Free energy of the ternary alloy on the square lattice

The infinite square lattice has a site at each integer (x,y). Bonds join sites that differ by (1,0) or (0,1). Each site holds an atom a, b or c, at equal chemical potentials. aᵢ is 1 if site i holds a, [ab]ᵢⱼ is 1 if the two sites hold one a and one b, both are otherwise 0, and so on. The Boltzmann weight has a factor (1/8)^([ab]ᵢⱼ) · (3/4)^([ac]ᵢⱼ − [bc]ᵢⱼ) for each bond. Z sums these weights on a box of N sites with free boundaries. Bound p = lim (ln Z)/N, which is −βf per site.

Bounds are rounded outwards (lower ones down, upper ones up). Gaps and percentages come from the printed numbers.

Give the states a, b, c independent probabilities (1/287, 142/287, 144/287) on every site. By Gibbs–Bogoliubov, p is at least any state's entropy plus its mean log weight, here 0.7139 + 0.0069 ln(1/8) + 0.0070 ln(3/4) + 0.9930 ln(4/3), so p ≥ 0.9832.

Order the sites by y, then x, and write the weight as a product of one factor W per site, which depends on that site and on a few earlier ones, its shield. Summing over the last site turns its W into a number R(shield), and so on backwards, so each site multiplies Z by between min R and max R. Moving a positive factor from some sites in one W to their translates in another leaves p unchanged, and can make R more even. Site 0 is the origin, and its shield is the first k of 1, 2, … = (−1,0), (0,−1), (1,−1), (2,−1), (3,−1), (−2,0), (4,−1), (−3,0).

With nothing moved, only the sites that interact with site 0 matter.
W = (1/8)^([ab]₀₁ + [ab]₀₂) · (3/4)^([ac]₀₁ + [ac]₀₂ − [bc]₀₁ − [bc]₀₂), so R(aa) = 1 + 1/64 + 9/16 = 101/64, R(ab) = R(ba) = 2×1/8 + 1 = 5/4, R(ac) = R(ca) = 2×3/4 + 1/6 = 5/3, R(bb) = 1/64 + 1 + 16/9 = 1609/576, R(bc) = R(cb) = 3/32 + 2×4/3 = 265/96, R(cc) = 9/16 + 16/9 + 1 = 481/144.
Hence 5/4 ≤ e^p ≤ 481/144, and 0.223 ≤ p ≤ 1.207.

At k = 2, move factors from 1 to 0 and 2 to 0.
W = (1/8)^([ab]₀₁ + [ab]₀₂) · (3/4)^([ac]₀₁ + [ac]₀₂ − [bc]₀₁ − [bc]₀₂) · (5/9)^(2a₀ − a₁ − a₂), so R(aa) = 1 + 0.0506 + 1.8225 ≈ 2.873, R(ab) = R(ba) = 0.069 + 0.225 + 1.800 = 2.094, R(ac) = R(ca) = 0.417 + 0.300 + 1.350 = 2.067, R(bb) = 0.005 + 1 + 1.778 = 2.783, R(bc) = R(cb) = 0.0289 + 2×1.3333 ≈ 2.696, R(cc) = 0.1736 + 1.7778 + 1 ≈ 2.951.
Hence, rounding outwards, 2.066 ≤ e^p ≤ 2.952, and 0.725 ≤ p ≤ 1.083.

At k = 3, move factors from 1,2 to 0,3; 1 to 0; 2 to 0 and 3 to 0.
W = (1/8)^([ab]₀₁ + [ab]₀₂) · (3/4)^([ac]₀₁ + [ac]₀₂ − [bc]₀₁ − [bc]₀₂) · (7/9)^([ab]₀₃ − [ab]₁₂) · (7/10)^([ac]₀₃ − [ac]₁₂) · (8/15)^(2a₀ − a₁ − a₂) · (10/13)^(a₀ − a₃). The 27 sums run from R(aac) = 0.538 + 0.055 + 1.978 = 2.571 to R(ccb) = 0.096 + 1.778 + 1 = 2.874.
Hence, rounding outwards, 2.570 ≤ e^p ≤ 2.874, and 0.943 ≤ p ≤ 1.056.

Next, arbitrary moved factors are optimized for each side separately, the lower one by a local search. The upper bound is then the Markov entropy decomposition, which replaces the entropy per site by that of a site given its shield. Gaps are relative to Δ = p − 0.1744, the gain over uniformly random states, which is 0.839 at the midpoint of the best bounds.
k | shield states | p ≥ | p ≤ | gap/Δ | time
2 | 9 | 0.987 | 1.055 | 8.1% | 0.2 s
3 | 27 | 1.0090 | 1.0181 | 1.1% | 0.2 s
4 | 81 | 1.0127 | 1.0146 | 0.23% | 0.3 s
5 | 243 | 1.0129 | 1.0146 | 0.20% | 0.4 s
6 | 729 | 1.01344 | 1.01376 | 0.038% | 1 s
7 | 2,187 | 1.01347 | 1.01374 | 0.032% | 4 s
8 | 6,561 | 1.013568 | 1.013631 | 0.0075% | 53 s

Adding (1,−1) at k = 3 divides the gap by 7.5, while adding (3,−1) at k = 5 removes 11% of it. The Bethe approximation, 1.01274, lies 0.099% of Δ below the best lower bound. At k = 5, the upper bound is 1.207 with nothing moved, 1.0541 with one-site factors, 1.0149 with pairs and 1.0146 with triples, as with all factors.

The local distribution that attains the k = 8 upper bound has, uncertified, ⟨[ab]ᵢⱼ⟩ = 0.003, ⟨[ac]ᵢⱼ⟩ = 0.022 and ⟨[bc]ᵢⱼ⟩ = 0.561, against 0.003, 0.003 and 0.496 in the product state. With the weight (4/3)^([bc]ᵢⱼ) changed to w^([bc]ᵢⱼ), the bounds on p are these.
w | product state ≥ | k = 5 ≥ | k = 5 ≤
11/10 | 0.792 | 0.80943 | 0.81033
6/5 | 0.878 | 0.89872 | 0.89950
5/4 | 0.919 | 0.94220 | 0.94316
4/3 | 0.983 | 1.0129 | 1.0146
3/2 | 1.100 | 1.1482 | 1.1525
5/3 | 1.206 | 1.2758 | 1.2851
5/2 | 1.864 | 1.826 | 1.898